Proving the ground-state spin of a dimer of σ-bonded four-orbital ions with 10 electrons as the hopping varies

The cluster has eight orbitals and 10 electrons, with model parameters in eV:
- ion A: orbitals σ, a, b and c at ε = 0; U = 2.5, J = 0.5
- ion B: orbitals σ, a, b and c at ε = −0.5; U = 2.5, J = 0.5
Each atom has Σ εᵢnᵢ + U Σ nᵢ↑nᵢ↓, plus Kanamori's (U − 5J/2)nᵢnⱼ − 2J Sᵢ·Sⱼ + J(c†ᵢ↑c†ᵢ↓cⱼ↓cⱼ↑ + h.c.) for each pair of its orbitals. The hopping −t Σσ (c†ᵢσ cⱼσ + h.c.) has t = 1.4 for A(σ)–B(σ).

Let H(λ) be this Hamiltonian with every hopping multiplied by λ. E(S) is the finite model's lowest energy with 10 electrons and total spin S. Which spin is lowest at each point of 0.6 ≤ λ ≤ 1.2?

Lower bounds are rounded down, intervals where the spin is proved are rounded inwards, and those that contain a crossing outwards. Percentages come from the printed intervals.

Values on a grid prove nothing in between, but each E is a minimum of functions linear in λ, and so is concave. It therefore lies above the chord through any two lower bounds, between their points, and below the straight line ⟨H(λ)⟩ of any one trial state, whose slope is that state's hopping energy per unit λ. The lower bounds below come from verified Cholesky factorizations (the numbers of multiplets are 1176 for S = 0 and 28 for S = 3; 3.3 s in all), and the lines from the lowest state at each point, rounded upwards.

λ | E(0) ≥ | line above E(0) | E(3) ≥ | line above E(3) | other spins ≥
0.6 | 22.9807 | 23.9429 − 1.6035λ | 22.8735 | 23.6787 − 1.3418λ | 22.9956
0.83 | 22.5670 | 24.2022 − 1.9699λ | 22.5614 | 23.6975 − 1.3686λ | 22.6275
0.9 | 22.4261 | 24.2759 − 2.0553λ | 22.4654 | 23.7014 − 1.3732λ | 22.4877
1.2 | 21.7663 | 24.5493 − 2.319λ | 22.0515 | 23.7133 − 1.3847λ | 21.8264

The lines above E(0) from λ = 0.9 and 1.2 meet at λ ≈ 1.03678, at a height of 22.1450. The nearest rival chord, under the other spins, is at 22.1862 there and clears both ends too, so S = 0 on that whole interval. Between λ = 0.83 and 0.9, the chord under E(0) minus the line 23.6975 − 1.3686λ above E(3) goes from 0.005438 to −0.03966, which gives S = 3 from 0.83 up to 0.8384. Between λ = 0.9 and 0.83, the chord under E(3) minus the line 24.2759 − 2.0553λ above E(0) goes from 0.03927 to −0.008601, which gives S = 0 from 0.9 down to 0.843. The points were chosen one at a time, each near the middle of a long stretch that was still open. Using every interval's chords and the lines from its two ends, they decide this much:

point added | proved | share of the range left open
0.6 and 1.2 | S = 3 on (0.6, 0.756); S = 0 on (1.039, 1.2) | 47%
0.9 | S = 3 on (0.6, 0.817); S = 0 on (0.844, 1.2) | 4.5%
0.83 | S = 3 on (0.6, 0.8384); S = 0 on (0.8397, 1.2) | 0.22%

The septet and the singlet cross somewhere in 0.8384 ≤ λ ≤ 0.8397. At λ = 0.83 their lines' slopes are −1.3686 and −1.9699, so raising λ favours the singlet.